Ground-state bootstrap of a Kerr oscillator with two-photon driving

A bosonic mode a has, with no cut-off on the number of quanta,
  H = 0.25a†³a³ + 0.5a†²a² − 4a†a − 0.25(a†² + a²).
Bound its lowest eigenvalue E₀ on both sides.

Bounds, including derived ones, are rounded outwards (lower ones down, upper ones up). Widths, growth factors and percentages come from the printed numbers.

Means are taken in a ground state, averaged over a → −a and complex conjugation, so they are real. The equation of motion is
  [a, H] = 0.75a†²a³ + a†a² − 0.5a† − 4a
For y(m, n) = ⟨a†ᵐaⁿ⟩, stationarity is the recursion
  0.75(m − n) y(m + 2, n + 2) + 0.25(m − n)(3m + 3n + 1) y(m + 1, n + 1) + 0.5n y(m + 1, n − 1) + 0.25(m − n)(m² + mn + n² − m − n − 16) y(m, n) − 0.5m y(m − 1, n + 1) + 0.25n(n − 1) y(m, n − 2) − 0.25m(m − 1) y(m − 2, n) = 0
Some of its first cases, as ⟨[O, H]⟩ = 0, are
  O = a²: 1.5⟨a†²a⁴⟩ + 3.5⟨a†a³⟩ − 7⟨a²⟩ − ⟨a†a⟩ − 0.5 = 0
  O = a†a³: 1.5⟨a†³a⁵⟩ + 6.5⟨a†²a⁴⟩ + 0.5⟨a⁴⟩ − 3.5⟨a†a³⟩ − 1.5⟨a†²a²⟩ − 1.5⟨a†a⟩ = 0
  O = a⁴: 3⟨a†²a⁶⟩ + 13⟨a†a⁵⟩ − 4⟨a⁴⟩ − 2⟨a†a³⟩ − 3⟨a²⟩ = 0
  O = a†a⁵: 3⟨a†³a⁷⟩ + 19⟨a†²a⁶⟩ + 0.5⟨a⁶⟩ + 9⟨a†a⁵⟩ − 2.5⟨a†²a⁴⟩ − 5⟨a†a³⟩ = 0
No operator lowers the ground energy, so ⟨O†[H, O]⟩ ≥ 0:
  O = a: −0.75⟨a†³a³⟩ − ⟨a†²a²⟩ + 0.5⟨a²⟩ + 4⟨a†a⟩ ≥ 0
  O = a†: 0.75⟨a†³a³⟩ + 3.25⟨a†²a²⟩ − 0.5⟨a²⟩ − 2⟨a†a⟩ − 4 ≥ 0
  O = a†a: ⟨a²⟩ ≥ 0
  O = a²: −1.5⟨a†⁴a⁴⟩ − 3.5⟨a†³a³⟩ + ⟨a†a³⟩ + 7⟨a†²a²⟩ + 0.5⟨a²⟩ ≥ 0
  O = a†²: 1.5⟨a†⁴a⁴⟩ + 15.5⟨a†³a³⟩ − ⟨a†a³⟩ + 32⟨a†²a²⟩ − 2.5⟨a²⟩ − 7⟨a†a⟩ − 14 ≥ 0

For a short certificate, H equals −8.05 + Σ v†Gv, where the positive pivots of G's Gaussian elimination show that it is a sum of squares:
  v = (a², a†a, 1), G = [0.018, 0.11, −0.311; 0.11, 1.01, −2.83505; −0.311, −2.83505, 7.9989], pivots ≈ 0.018, 0.34, 0.040
    v†Gv = 0.11(a†³a + a†a³) + 1.028a†²a² − 0.311(a†² + a²) − 4.6601a†a + 7.9989
  v = (a†a², a, a†), G = [0.25, −0.389, −0.11; −0.389, 0.609, 0.171; −0.11, 0.171, 0.0511], pivots ≈ 0.25, 0.0037, 0.0027
    v†Gv = 0.25a†³a³ − 0.11(a†³a + a†a³) − 0.528a†²a² + 0.061(a†² + a²) + 0.6601a†a + 0.0511
So E₀ ≥ −8.05. With squares only, the optimum has ⟨(a†a − 2)(a†a − 3)⟩ = −0.12, which no whole number of quanta allows. Imposing (a†a − 1)(a†a − 2) ≥ 0, (a†a − 2)(a†a − 3) ≥ 0 and (a†a − 3)(a†a − 4) ≥ 0, chosen near the mean number of quanta that diagonalization gives, closes 18% of its distance from the best upper bound found below.

By themselves, squares O†O with O above degree 3 add nothing, since their leading terms can't cancel. They count in the rows that impose both ⟨O†O⟩ ≥ 0 and ⟨O†[H, O]⟩ ≥ 0, which do not use the products. The table has the least and greatest ⟨H⟩ that the constraints allow, for all O up to a degree, from exactly checked semidefinite duals. The width between them is relative to 2.67, the best upper bound's gain over the best coherent state, whose energy is about −5.032.

constraints | free moments | lower | upper | width | seconds
squares only | 9 | −7.884 | none | — | 0.02
squares and such products | 9 | −7.851 | none | — | 0.04
both, degree 3 | 11 | −7.882 | −6.93 | 0.36 | 0.07
both, degree 4 | 14 | −7.88 | −7.16 | 0.27 | 0.09
both, degree 5 | 17 | −7.70015523 | −7.48 | 0.082 | 0.2
both, degree 6 | 20 | −7.70015523 | −7.70015522 | 3.7×10⁻⁹ | 0.3

A trial state with 70 oscillator states gives E₀ ≤ −7.70015522. With constraints left out at degree 5, each bound's distance from the opposite end of the best interval, [−7.70015523, −7.70015522], grows by the factor in brackets:

restriction | lower | upper
O above degree 3 only annihilates | −7.82 (×1.2×10⁷) | −7.23 (×2.1)
O above degree 3 has at most one creation operator | −7.790 (×9.0×10⁶) | −7.30 (×1.8)
⟨O†[H, O]⟩ ≥ 0 only to degree 4, stationarity kept | −7.7041 (×3.9×10⁵) | −7.32 (×1.7)
⟨O†O⟩ only to degree 4 | −7.70015523 (×1.0) | −7.47 (×1.0)

With ⟨H⟩ at most the trial state's energy, the constraints bound other means, beside uncertified values.

mean of | certified at degree 5 | an optimum with squares only
a†a | [2.96219, 2.96221] | 2.68
a†²a² | [5.94712, 5.94713] | 4.60
a†² + a² | [1.54976, 1.54977] | 1.43

The best coherent state, rounded to a = 1.4, gives E₀ ≤ −5.016. On the Fock states |1⟩, |3⟩, |5⟩,
  H = [−4, −0.25√6, 0; −0.25√6, −7.5, −0.5√5; 0, −0.5√5, 5],
and the vector (0.17, 1, 0.09) gives E₀ ≤ −7.69966. The ratio ⟨a†²a²⟩/⟨a†a⟩² is in [0.6777, 0.6778], so the number distribution is narrower than Poisson's.